Squares of differential operators for a quartic dispersion

(a) On the line, with p = −i d/dx, let H = p⁴ + px²p − 3p² + (1/2)x². Enclose E₀, the infimum of ⟨H⟩.
(b) As in (a), with H = p⁴ + px²p − 3p² + 2x².
(c) As in (a), with H = p⁴ + px²p − 3p² + 4x².

Bounds are rounded outwards (lower ones down, upper ones up). Gaps and percentages come from the rounded numbers as printed.

(a) H is real, so take ψ real. Products are reduced by parts: ∫fψψ′ = −½∫f′ψ², ∫fψ′ψ″ = −½∫f′ψ′² and ∫fψψ″ = ∫(½f″ψ² − fψ′²).

The squares
  ‖ψ″ + (25/16)ψ‖² = ⟨p⁴ − (25/8)p² + 625/256⟩
  ‖xψ′‖² = ⟨px²p⟩
  (1/8)‖ψ′ + (7/4)xψ‖² = ⟨(1/8)p² + (49/128)x² − 7/32⟩
  (15/128)‖xψ‖² = ⟨(15/128)x²⟩
add up to ⟨H + 569/256⟩, so E₀ ≥ −569/256 > −2.223.

Mixing xψ′ into the squares does better:
  ‖ψ″ + xψ′ + (5/4)ψ‖² = ⟨p⁴ + px²p − (7/2)p² + 5/16⟩
  (1/2)‖ψ′ + xψ‖² = ⟨(1/2)p² + (1/2)x² − 1/2⟩
These add up to ⟨H − 3/16⟩, so E₀ ≥ 3/16 > 0.187.

The state e^(−x²/2) has ⟨p⁴⟩ = 3/4, ⟨px²p⟩ = 3/4, ⟨p²⟩ = 1/2 and ⟨x²⟩ = 1/2, so E₀ ≤ 3/4 + 3/4 − 3/2 + 1/4 = 1/4 = 0.25.

So 0.187 ≤ E₀ ≤ 0.250, a gap of 3.2% of the height above the least value of H's Weyl symbol (1.98). Numerically (uncertified) E₀ ≈ 0.2262. On the same scale the lower bounds −2.223 and 0.187 miss it by 124% and 2.0%, and the upper by 1.2%.

(b) The squares
  ‖ψ″ + (8/5)ψ‖² = ⟨p⁴ − (16/5)p² + 64/25⟩
  ‖xψ′‖² = ⟨px²p⟩
  (1/5)‖ψ′ + 3xψ‖² = ⟨(1/5)p² + (9/5)x² − 3/5⟩
  (1/5)‖xψ‖² = ⟨(1/5)x²⟩
add up to ⟨H + 49/25⟩, so E₀ ≥ −49/25 = −1.96.

Mixing xψ′ into the squares does better:
  ‖ψ″ + xψ′ + (5/4)ψ‖² = ⟨p⁴ + px²p − (7/2)p² + 5/16⟩
  (1/2)‖ψ′ + 2xψ‖² = ⟨(1/2)p² + 2x² − 1⟩
These add up to ⟨H − 11/16⟩, so E₀ ≥ 11/16 > 0.687.

The state e^(−3x²/4) has ⟨p⁴⟩ = 27/16, ⟨px²p⟩ = 3/4, ⟨p²⟩ = 3/4 and ⟨x²⟩ = 1/3, so E₀ ≤ 27/16 + 3/4 − 9/4 + 2/3 = 41/48 < 0.855.

The state (1 − x²/6)e^(−x²/2) has ⟨p⁴⟩ = 235/164, ⟨px²p⟩ = 131/164, ⟨p²⟩ = 175/246 and ⟨x²⟩ = 29/82, so E₀ ≤ 235/164 + 131/164 − 175/82 + 29/41 = 33/41 < 0.805.

So 0.687 ≤ E₀ ≤ 0.805, a gap of 4.6% of the height above the least value of H's Weyl symbol (2.55). Numerically (uncertified) E₀ ≈ 0.7965. On the same scale the lower bounds −1.960 and 0.687 miss it by 108% and 4.3%, and the upper bounds 0.855 and 0.805 by 2.3% and 0.33%.

(c) The squares
  ‖ψ″ + (13/8)ψ‖² = ⟨p⁴ − (13/4)p² + 169/64⟩
  ‖xψ′‖² = ⟨px²p⟩
  (1/4)‖ψ′ + 4xψ‖² = ⟨(1/4)p² + 4x² − 1⟩
add up to ⟨H + 105/64⟩, so E₀ ≥ −105/64 > −1.641.

Mixing xψ′ into the squares does better:
  ‖ψ″ + xψ′ + (3/2)ψ‖² = ⟨p⁴ + px²p − 4p² + 3/4⟩
  ‖ψ′ + 2xψ‖² = ⟨p² + 4x² − 2⟩
These add up to ⟨H − 5/4⟩, so E₀ ≥ 5/4 = 1.25.

The state e^(−3x²/4) has ⟨p⁴⟩ = 27/16, ⟨px²p⟩ = 3/4, ⟨p²⟩ = 3/4 and ⟨x²⟩ = 1/3, so E₀ ≤ 27/16 + 3/4 − 9/4 + 4/3 = 73/48 < 1.521.

The state (1 − x²/4)e^(−x²/2) has ⟨p⁴⟩ = 131/68, ⟨px²p⟩ = 59/68, ⟨p²⟩ = 29/34 and ⟨x²⟩ = 31/102, so E₀ ≤ 131/68 + 59/68 − 87/34 + 62/51 = 74/51 < 1.451.

So 1.250 ≤ E₀ ≤ 1.451, a gap of 6.3% of the height above the least value of H's Weyl symbol (3.20). Numerically (uncertified) E₀ ≈ 1.4502. On the same scale the lower bounds −1.641 and 1.250 miss it by 97% and 6.3%, and the upper bounds 1.521 and 1.451 by 2.2% and 0.025%.